Weighted clusters for the SU(3) Heisenberg model on a five-coordinated tetragonal net, J = (0.5, 0.5, 1)

SU(3) spins, each with three colours, sit on an infinite five-coordinated tetragonal net. Its 3D cell has eight sites (A1 to A8), and A8(0,0,−1) is A8 shifted by (0,0,−1) cells. Each cell's 20 bonds form three symmetry classes:
class 1, J₁ = 0.5: A1–A2, A3–A4, A5–A6, A7–A8 (making dimers)
class 2, J₂ = 0.5: A1–A8, A1–A8(0,0,−1), A2–A7, A2–A7(0,0,−1), A3–A6, A3–A6(0,0,1), A4–A5, A4–A5(0,0,1) (making chains)
class 3, J₃ = 1: A1–A3, A1–A3(0,0,−1), A2–A4(−1,1,0), A2–A4(−1,1,−1), A5–A8(1,0,0), A5–A8(1,0,−1), A6–A7(0,−1,0), A6–A7(0,−1,−1) (making chains)
H = Σ J Pᵢⱼ counts each bond once. Pᵢⱼ swaps two sites' colours. Bound the ground-state energy per site, e.

Bounds are rounded outwards (lower ones down, upper ones up). Unless stated otherwise, gaps and percentages come from the printed numbers.

Let p₁, p₂, p₃ be the means of ⟨P⟩ over each class. Then e = 0.25 p₁ + 0.5 p₂ + p₃. The contents of Young diagrams with at most three rows show p₁ + 2p₃ ≥ −2 on a three-arm star (A1, A2, A3, A3(0,0,−1)) and 2p₂ + 2p₃ ≥ −2 on a four-arm star (A1, A3, A8, A3(0,0,−1), A8(0,0,−1)). Multiplying by 0.25 and 0.25 and summing gives e ≥ −1.0000.

Any state bounds e from above. These repeat a unit along the given cell vectors, perhaps with commuting or disjoint gates on top, so that interval arithmetic can evaluate them on the infinite lattice.
optimized unit | repeated by | e ≤
eight unentangled spins | (1,0,0) (0,1,0) (0,0,1) | 10⁻⁶
four 6-site clusters | (1,0,1) (1,0,−2) (0,1,1) | −0.4037
four 6-site clusters joined by four 3-site gates | (1,0,1) (1,0,−2) (0,1,1) | −0.4620

For Anderson's cluster bound, spread one cell's total couplings, 2 for p₁, 4 for p₂ and 8 for p₃, over the matching terms in a cluster, to make an operator W. Averaged over its symmetry copies, ⟨W⟩ = 8e in the ground state, so e ≥ λ/8 for its lowest eigenvalue λ. The weights can be tuned, and other terms added with weights that cancel over equivalent places, since neither changes that average. These are four of 28 clusters tried with tuned weights, each the best trade-off of bound and simplicity in its size range, except II, picked as a weaker contrast:
I, A1 with its five neighbours and one further site: A1, A2, A8, A8(0,0,−1), A5(−1,0,0), A3, A3(0,0,−1)
II, a class-1 bond with four of its eight neighbours and two further sites: A1, A2, A3, A3(0,0,−1), A4(−1,1,0), A4(−1,1,−1), A6, A5(−1,1,0)
III, A1 with its five neighbours and three further sites: A1, A2, A8, A8(0,0,−1), A5(−1,0,0), A3, A3(0,0,−1), A1(0,0,1), A1(0,0,−1)
IV, A1 with its five neighbours and five further sites: A1, A2, A8, A8(0,0,−1), A5(−1,0,0), A3, A3(0,0,−1), A1(0,0,1), A1(0,0,−1), A6(0,0,1), A6(0,0,−1)

The table has certified lower bounds on e, with the number of free weights in brackets. The gap is from a row's best bound to the best trial state's energy, relative to 1.0453, that state's depth below the infinite-temperature energy 7/12.
cluster | sites | bonds by class | equal weights | tuned weights | added pair terms | added three-site terms | gap | seconds
I | 7 | 1+2+4 | −0.8878 | −0.8554 (1) | −0.8480 (3) | −0.8479 (6) | 37% | 0.4
II | 8 | 1+4+4 | −0.8874 | none free | none free | none free | 41% | 0.1
III | 9 | 1+4+6 | −0.9777 | −0.7626 (3) | −0.7507 (7) | −0.7350 (19) | 26% | 2
IV | 11 | 1+6+6 | −0.9989 | −0.7602 (4) | −0.7382 (12) | not run | 26% | 9
On III, tuned weights close 42% of the gap from −0.9777, added pair terms 2.3% and added three-site terms 3.0%. The 7 sites of I beat the 8 of II by 0.0395.

Number the sites of III from 1 to 9. Each row's terms share its weight evenly.
for | terms | equal weight | mean in a ground state of that W | tuned weight
p₁ | 1–2 | 2 | −0.964 | 2
p₂ | 1–3, 1–4 | 2 | 0.200 | 3.79
p₂ | 3–8, 4–9 | 2 | −0.680 | 0.21
p₃ | 1–6, 1–7 | 8/3 | −0.391 | 6.05
p₃ | 3–5, 4–5 | 8/3 | −0.744 | 0.58
p₃ | 6–8, 7–9 | 8/3 | −0.715 | 1.37
Equal weights let p₂ be −0.680 on 3–8 but 0.200 on the equivalent 1–3. Tuning gives these two terms the weights 0.11 and 1.9, and both means become −0.183 in a mixture of the tuned W's lowest states. For the Young diagrams [5,3,1], [4,3,2], [5,2,2], [4,4,1], [3,3,3], W's lowest levels are −6.1009, −6.1006, −6.0741, −6.0721, −6.0513, and no other sector goes below the least of them. With these rounded weights, interval Cholesky factorization proves W ≥ −6.1009, so e ≥ −0.7627. The table's −0.7626 comes from a separate certificate, with the weights tuned to seven decimals.

That optimum still tells apart operators that the lattice makes equivalent. Added terms equalize the sets (a) and (b) in turn, each the best of up to four tried, using three of the four further free weights.
set | added terms | mean just before its turn | weight
(a) | P on 1–8, 1–9 | 0.294 | 0.341
(a) | P on 3–4 | −0.527 | −0.08
(a) | P on 6–7 | −0.073 | −0.261
(b) | P on 3–7, 4–6 | 0.184 | 0.132
(b) | P on 5–8, 5–9 | 0.077 | −0.132
The six earlier weights are now 2, 3.576, 0.424, 6.181, 0.633, 1.186. With this rounding, W ≥ −6.0059, so e ≥ −0.7508, a gain of 0.0119. With unrounded weights, the two steps bring 92% and 8% of the gain. The table's −0.7507 comes from a separate certificate, with all seven free weights tuned to seven decimals.

The best lower bound is the table's entry for III with added three-site terms, whose certificate isn't printed. So −0.7350 ≤ e ≤ −0.4620, which is 0.4620 to 0.7350 below the unentangled state's 0.
uncertified mean | optimum of cluster III | best trial state | difference × coefficient in e
p₁ | −0.4146 | 0.2311 | 0.1614
p₂ | −0.1226 | 0.2511 | 0.1869
p₃ | −0.5700 | −0.6454 | −0.0754
The last column adds up to 0.2729, which differs from cluster III's gap of 0.2730 owing to rounding.

Retuning cluster III, without added terms, at other values of J₂ gives these bounds, beside its uncertified means:
J₂ | e ≥ | p₁ | p₂ | p₃
−0.1 | −0.8374 | −0.53 | 0.44 | −0.66
0.1 | −0.7708 | −0.51 | 0.23 | −0.66
0.3 | −0.7455 | −0.45 | 0.02 | −0.64
0.7 | −0.8140 | −0.26 | −0.32 | −0.53
0.9 | −0.8868 | −0.19 | −0.41 | −0.47
1.3 | −1.0749 | −0.15 | −0.51 | −0.37
Used as a trial state at another J₂, the original ground state has energy e + (p₂)(J₂ − 0.5), which can't be below that row's bound. Since e ≤ −0.4620, J₂ = 1.3 gives p₂ ≥ (−1.0749 + 0.4620)/0.8 ≥ −0.767 and J₂ = −0.1 gives p₂ ≤ (−0.8374 + 0.4620)/(−0.6) ≤ 0.626.